The critical coupling of a confined well on the line

(a) A particle on the line is kept in |x| < 1, with ∂ψ/∂n = −ψ at |x| = 1. It has H = p² − λv, with ħ = 1 and v = 1 + |x|. Enclose the coupling λ₁ above which it has a negative level.
(b) As in (a), with v = 1 + x².
(c) As in (a), with v = 1 + |x|³.

Bounds are rounded outwards (lower ones down, upper ones up), and β is rounded up. Gaps and percentages come from the rounded numbers as printed.

(a) The lowest state f is even, so work on 0 < x < 1. The wall sets f′(1) = −f(1). Let G invert f ↦ −f″; here Gxⁿ = (n + 3 − xⁿ⁺²)/((n + 1)(n + 2)). Then 1/λ₁ is the top eigenvalue of the positive Birman–Schwinger operator K = Gv. The trace of K is (Gv)(0) = 3/2 + 2/3 = 13/6, so λ₁ ≥ 6/13 > 0.46153.

For f > 0 and g = Kf, −g″ = vf, so Barta's inequality and the Rayleigh quotient of g give inf f/g ≤ λ₁ ≤ ∫vfg/∫vg². Integrals use ∫xⁿ = 1/(n + 1) with the weight.

With f = 1, vf = 1 + x and g = (1/6)h, where h = 13 − 3x² − x³.
  (13 − 3x² − x³)(f/g − 6/13) = 18x²/13 + 6x³/13 ≥ 0
  ∫vfh = 13 + 13/2 − 1 − 1 − 1/5 = 173/10
  ∫vh² = 169 + 169/2 − 26 − 26 − 17/5 + 5/2 + 1 + 1/8 = 8069/40
So λ₁ ≥ 6/13 > 0.46153 and λ₁ ≤ 6·(173/10)/(8069/40) = 4152/8069 < 0.51457.

By the trace, K's other eigenvalues are at most 13/6 − 8069/4152 ≤ 0.23 = β. This f has ∫vf² = 1 + 1/2 = 3/2, and Temple's inequality for K gives λ₁ ≥ (∫vfg − β∫vf²)/(∫vg² − β∫vfg) = (173/60 − 0.23·(3/2))/(8069/1440 − 0.23·(173/60)) > 0.51380.

So 0.51380 ≤ λ₁ ≤ 0.51457, a gap of 0.15% of λ₁ itself. Numerically (uncertified) λ₁ ≈ 0.514201. On the same scale the lower bounds 0.46153, 0.46153 and 0.51380 miss it by 10%, 10% and 0.078%, and the upper by 0.072%.

(b) The trace of K is (Gv)(0) = 3/2 + 5/12 = 23/12, so λ₁ ≥ 12/23 > 0.52173.

With f = 1, vf = 1 + x² and g = (1/12)h, where h = 23 − 6x² − x⁴.
  (23 − 6x² − x⁴)(f/g − 12/23) = 72x²/23 + 12x⁴/23 ≥ 0
  ∫vfh = 23 + 17/3 − 7/5 − 1/7 = 2848/105
  ∫vh² = 529 + 253/3 − 286/5 + 2/7 + 13/9 + 1/11 = 1933312/3465
So λ₁ ≥ 12/23 > 0.52173 and λ₁ ≤ 12·(2848/105)/(1933312/3465) = 8811/15104 < 0.58336.

By the trace, K's other eigenvalues are at most 23/12 − 15104/8811 ≤ 0.21 = β. This f has ∫vf² = 1 + 1/3 = 4/3, and Temple's inequality for K gives λ₁ ≥ (∫vfg − β∫vf²)/(∫vg² − β∫vfg) = (712/315 − 0.21·(4/3))/(120832/31185 − 0.21·(712/315)) > 0.58244.

So 0.58244 ≤ λ₁ ≤ 0.58336, a gap of 0.16% of λ₁ itself. Numerically (uncertified) λ₁ ≈ 0.582919. On the same scale the lower bounds 0.52173, 0.52173 and 0.58244 miss it by 10%, 10% and 0.082%, and the upper by 0.076%.

(c) The trace of K is (Gv)(0) = 3/2 + 3/10 = 9/5, so λ₁ ≥ 5/9 > 0.55555.

With f = 1, vf = 1 + x³ and g = (1/20)h, where h = 36 − 10x² − x⁵.
  (6 − 2x + x²)(6 + 2x − 2x² − x³)(f/g − 5/9) = 50x²/9 + 5x⁵/9 ≥ 0
  ∫vfh = 36 − 10/3 + 9 − 11/6 − 1/9 = 715/18
  ∫vh² = 1296 − 240 + 324 + 20 − 132 + 15 − 8 + 21/11 + 1/14 = 196655/154
So λ₁ ≥ 5/9 > 0.55555 and λ₁ ≤ 20·(715/18)/(196655/154) < 0.62213.

By the trace, K's other eigenvalues are at most 9/5 − 353979/220220 ≤ 0.2 = β. This f has ∫vf² = 1 + 1/4 = 5/4, and Temple's inequality for K gives λ₁ ≥ (∫vfg − β∫vf²)/(∫vg² − β∫vfg) = (143/72 − 0.2·(5/4))/(39331/12320 − 0.2·(143/72)) = 38500/61987 > 0.62109.

So 0.62109 ≤ λ₁ ≤ 0.62213, a gap of 0.17% of λ₁ itself. Numerically (uncertified) λ₁ ≈ 0.621629. On the same scale the lower bounds 0.55555, 0.55555 and 0.62109 miss it by 11%, 11% and 0.087%, and the upper by 0.081%.